Enclosing the natural occupation numbers of BNC

BNC is linear, in the order B–N–C along z. It has B–N = 1.42 Å and N–C = 1.19 Å. Ĥ is the Coulomb Hamiltonian of 10 electrons (8 more are frozen) in 9 orbitals: 5σ² 1π⁴ 6σ² 7σ² of Hartree–Fock (RHF) in cc-pVDZ, and the span of their 4 most occupied MP2 natural virtuals. Its rounded integrals define a finite-basis problem, not the continuum one. Energies are in mEh, with totals counted from E(RHF) = −116.911 Eh. The Fock levels are 5σ −906 (61% on N), 1π −562 (68% on N), 6σ −540 (94% on C), 7σ −386 (95% on B), 2π 126 (60% on B) and 3π 356 (37% on C). Percentages are uncertified weights of orbitals on atoms and, below, of vectors in excitations i → a of the RHF determinant (only the largest are listed).

ψ is the lowest of 1386 ¹A₁ states (in C₂v), and n₁ ≥ … ≥ n₉ are the eigenvalues of its spin-summed one-electron density matrix. Given sharp floors L under its energy and β under the next level, bound them from the energies E and occupations of trial states φ: Ritz vectors in the Hartree–Fock determinant's Krylov spaces. Bounds are rounded outwards. Widths are taken from the printed bounds; other table entries, intermediate steps and diagnostics use unrounded values.

As an exception, sums of occupations come from their rounded bounds. The margin (±) from Weyl's inequality is rounded up.

The second ¹A₁ level (84% 1π → 2π), rounded down, is β = 249. A verified Cholesky factorization of Ĥ − β plus a rank-one term proves that only ψ lies below it (this step needs the whole matrix, and is not timed below). A converged Temple bound gives L ≈ −92.951. By Eckart, the angle between φ and ψ has sin²θ ≤ (E − L)/(β − L). Half of any orbital's occupation is a probability, sin²α, and no measurement separates two states by more than their angle, so α moves by at most θ. By min–max this holds for each n_k.

Krylov 4 lies 1.1572 above L, so θ ≤ arcsin √(1.1572/341.951) ≈ 0.05821. Its n₆ = 0.0533 has α = 0.1639, so ψ's lies between 2 sin²(0.1639 − θ) and 2 sin²(0.1639 + θ), in [0.022, 0.098]. Its n₅ = 1.9503 has α = 1.4124, so ψ's lies between 2 sin²(1.4124 − θ) and 2 sin²(1.4124 + θ), in [1.907, 1.981]. Weyl's inequality with the trace distance gives only n₆ = 0.0533 ± 0.117, which does not even prove it positive. The last column divides by the uncertified true n₆ = 0.0521.
φ | dimension | ms to find φ | E − L | θ ≤ | true θ (uncertified) | n₅ of φ | of ψ | n₆ of φ | of ψ | width/n₆
RHF | 1 | <0.1 | 93.0 | 0.549 | 0.29 | 2 | [1.456, 2] | 0 | [0, 0.544] | 10
Krylov 2 | 2 | 4 | 13.5 | 0.200 | 0.13 | 1.9601 | [1.775, 2] | 0.0406 | [0, 0.226] | 4.3
Krylov 4 | 4 | 8 | 1.16 | 0.0583 | 0.039 | 1.9503 | [1.907, 1.981] | 0.0533 | [0.022, 0.098] | 1.5
Krylov 6 | 6 | 12 | 0.141 | 0.0204 | 0.013 | 1.9459 | [1.931, 1.959] | 0.0526 | [0.040, 0.067] | 0.52
Krylov 8 | 8 | 16 | 0.0106 | 0.00557 | 0.0035 | 1.9424 | [1.9385, 1.9461] | 0.0521 | [0.0485, 0.0557] | 0.14
Krylov 12 | 12 | 23 | 0.000145 | 0.000653 | 0.00051 | 1.9420 | [1.94159, 1.94247] | 0.0521 | [0.05171, 0.05255] | 0.016

With Krylov 12's θ ≤ 0.000653:
occupation | φ's natural orbital | in φ | α | in ψ
n₁ | 77% 5σ | 1.99800 | 1.53920 | [1.99792, 1.99809]
n₂ | 81% 6σ | 1.98292 | 1.47825 | [1.98267, 1.98316]
n₃, n₄ | 100% 1π | 1.95327 | 1.41734 | [1.95287, 1.95367]
n₅ | 93% 7σ | 1.94203 | 1.39972 | [1.94159, 1.94247]
n₆, n₇ | 68% 2π | 0.05213 | 0.16216 | [0.05171, 0.05255]
n₈, n₉ | 68% 3π | 0.03312 | 0.12904 | [0.03278, 0.03346]

The weak occupations, from n₆ on, add up to [0.1689, 0.1721], while 10 less the others gives [0.1689, 0.1721]. Between 0.02 and 1.98, a common rule for choosing active orbitals, lie n₃ to n₉, and provably no others. Lowering L by 0.1 would widen n₆ to [0.041, 0.064], by 1 to [0.023, 0.093] and by 10 to [0, 0.212].